Building the Kantorovich potential of six electrons on 11 sites of a triangular lattice

A finite lattice model has six electrons, at most one per site. Along two unit vectors at 60°, the sites are A (0,0), B (1,0), C (0,1), D (1,1), E (2,1), F (1,2), G (2,2), H (3,2), J (4,2), K (2,3), L (1,4):

  A B
   C D E
      F G H J
         K
        L

The gate-screened pair energy 200(1/r − 1/√(r² + 4)) is rounded to w = 111, 40, 29, 15, 11, 8, 7, 5, 4, 4, 2 at squared distances r² = 1, 3, 4, 7, 9, 12, 13, 16, 19, 21, 28. The mean occupations are ρ = A 0.2, B 0.4, C 0.4, D 0.8, E 0.8, F 0.8, G 0.8, H 0.6, J 0.2, K 0.6, L 0.4. A plan is a mixture of configurations (lists of occupied sites) with these means, and V is the least mean repulsion of any plan. No quantum state with these occupations has less.

The pair energies are
    B   C   D   E   F   G   H   J   K   L
A 111 111  40  15  15   8   4   2   4   4
B     111 111  40  29  15   8   4   7   5
C         111  29  40  15   7   4   8   7
D             111 111  40  15   7  15  11
E                 111 111  40  15  29  15
F                     111  29  11  40  29
G                         111  29 111  40
H                             111 111  29
J                                  40  15
K                                     111

Given any potential u on the sites, call a configuration's repulsion minus its sum of u its net energy. If c is the lowest of the 462 net energies, averaging gives V ≥ c + Σ u_i ρ_i. Start from the Hartree potential Σ_{j≠i} w_ij ρ_j, rounded: u = A 158, B 234, C 235, D 330, E 347, F 352, G 378, H 263, J 150, K 282, L 169. The lowest is BCEFJK, with c = 518 − 234 − 235 − 347 − 352 − 150 − 282 = −1082, so V ≥ −1082 + 1769.4 = 687.4.

If every lowest configuration has at most k electrons in a set S, but ρ(S) > k, raising u on S by δ gains δ(ρ(S) − k), until a fuller configuration ties. Each step scans many sets for an S with a large gain. It lists the configurations that are lowest, then one that ties with them soonest and its present net energy. A site written twice counts double, and is raised by 2δ.
1. S = CDEFG has ρ = 3.6 but gets 3 from BCEFJK. CDEGJL has 4 there, at 560 − 235 − 330 − 347 − 378 − 150 − 169 = −1049, so δ = 33. Now u = (158, 234, 268, 363, 380, 385, 411, 263, 150, 282, 169), c = −1181, V ≥ 707.2.
2. S = BDEFG has ρ = 3.6 but gets 3 from BCEFJK, CDEGJL, CEFGJL. BCEFGJ has 4 there, at 675 − 234 − 268 − 380 − 385 − 411 − 150 = −1153, so δ = 28. Now u = (158, 262, 268, 391, 408, 413, 439, 263, 150, 282, 169), c = −1265, V ≥ 724.
3. S = DEFGHK has ρ = 4.4 but gets at most 4 from BCEFGJ, BCEFGK, BCEFJK, CDEGJL, CEFGJL. ADEFHK has 5 there, at 690 − 158 − 391 − 408 − 413 − 263 − 282 = −1225, so δ = 40. Now u = (158, 262, 268, 431, 448, 453, 479, 303, 150, 322, 169), c = −1425, V ≥ 740.
4. S = L has ρ = 0.4 but gets none from ADEFHK, BCEFGK. CDEGHL has 1 there, at 692 − 268 − 431 − 448 − 479 − 303 − 169 = −1406, so δ = 19. Now u = (158, 262, 268, 431, 448, 453, 479, 303, 150, 322, 188), c = −1425, V ≥ 747.6.
5. S = EFJL has ρ = 2.2 but gets 2 from ADEFHK, BCEFGK, CDEGHL. CEFGJK has 3 there, at 704 − 268 − 448 − 453 − 479 − 150 − 322 = −1416, so δ = 9. Now u = (158, 262, 268, 431, 457, 462, 479, 303, 159, 322, 197), c = −1443, V ≥ 749.4.
6. S = DFG has ρ = 2.4 but gets 2 from ADEFHK, BCEFGK, CDEGHL, CEFGJK. BDFGHL has 3 there, at 694 − 262 − 431 − 462 − 479 − 303 − 197 = −1440, so δ = 3. Now u = (158, 262, 268, 434, 457, 465, 482, 303, 159, 322, 197), c = −1449, V ≥ 750.6.
7. S = DEFG has ρ = 3.2 but gets 3 from ADEFHK, BCEFGK, BDFGHL, CDEGHL, CEFGJK. ADEFGK has 4 there, at 872 − 158 − 434 − 457 − 465 − 482 − 322 = −1446, so δ = 3. Now u = (158, 262, 268, 437, 460, 468, 485, 303, 159, 322, 197), c = −1458, V ≥ 751.2.
8. S = BDEJ has ρ = 2.2 but gets 2 from ADEFGK, ADEFHK, BCEFGK, BDFGHL, CDEGHL, CEFGJK. CDEGJK has 3 there, at 675 − 268 − 437 − 460 − 485 − 159 − 322 = −1456, so δ = 2. Now u = (158, 264, 268, 439, 462, 468, 485, 303, 161, 322, 197), c = −1462, V ≥ 751.6.
9. S = BCDDEEFFGHJ has ρ = 7.2 but gets 7 from ADEFGK, ADEFHK, BCEFGK, BDFGHL, CDEGHL, CDEGJK, CEFGJK. CDEFHK has 8 there, at 807 − 268 − 439 − 462 − 468 − 303 − 322 = −1455, so δ = 7. Now u = (158, 271, 275, 453, 476, 482, 492, 310, 168, 322, 197), c = −1511, V ≥ 753.
10. S = BDEEFGHJ has ρ = 5.2 but gets 5 from ADEFGK, ADEFHK, BCEFGK, BDFGHL, CDEFHK, CDEGHL, CDEGJK, CEFGJK. BEFGJK has 6 there, at 703 − 271 − 476 − 482 − 492 − 168 − 322 = −1508, so δ = 3. Now u = (158, 274, 275, 456, 482, 485, 495, 313, 171, 322, 197), c = −1526, V ≥ 753.6.

The lowest configurations can now be mixed into ρ, and such a plan attains the bound:
probability | configuration | repulsion | sum of u
0.2 | ADEFGK | 872 | 2398
0.2 | BDFGHL | 694 | 2220
0.2 | BEFGJK | 703 | 2229
0.2 | CDEFHK | 807 | 2333
0.2 | CDEGHL | 692 | 2218
Hence V = 0.2·872 + 0.2·694 + 0.2·703 + 0.2·807 + 0.2·692 = 753.6, which is 131.52 below the mean field, Σ_{i<j} w_ij ρ_i ρ_j = 885.12. Relative to that 131.52, the gap was 50% initially, 23% after step 2, 3.2% after step 5, 1.5% after step 8 and 0.46% after step 9.

A state with this density exceeds V by its mean net energy above c. The next configurations are BDEFHK (1 above), BEFGJL (2 above), BEFGHL (3 above), CEFGHL (3 above), CEFGJL (3 above) and BDEFGK (4 above), which ties with two others. So any state with this density, quantum or classical, whose repulsion is at most 753.7 has at least 90% of its probability on the nine lowest ones.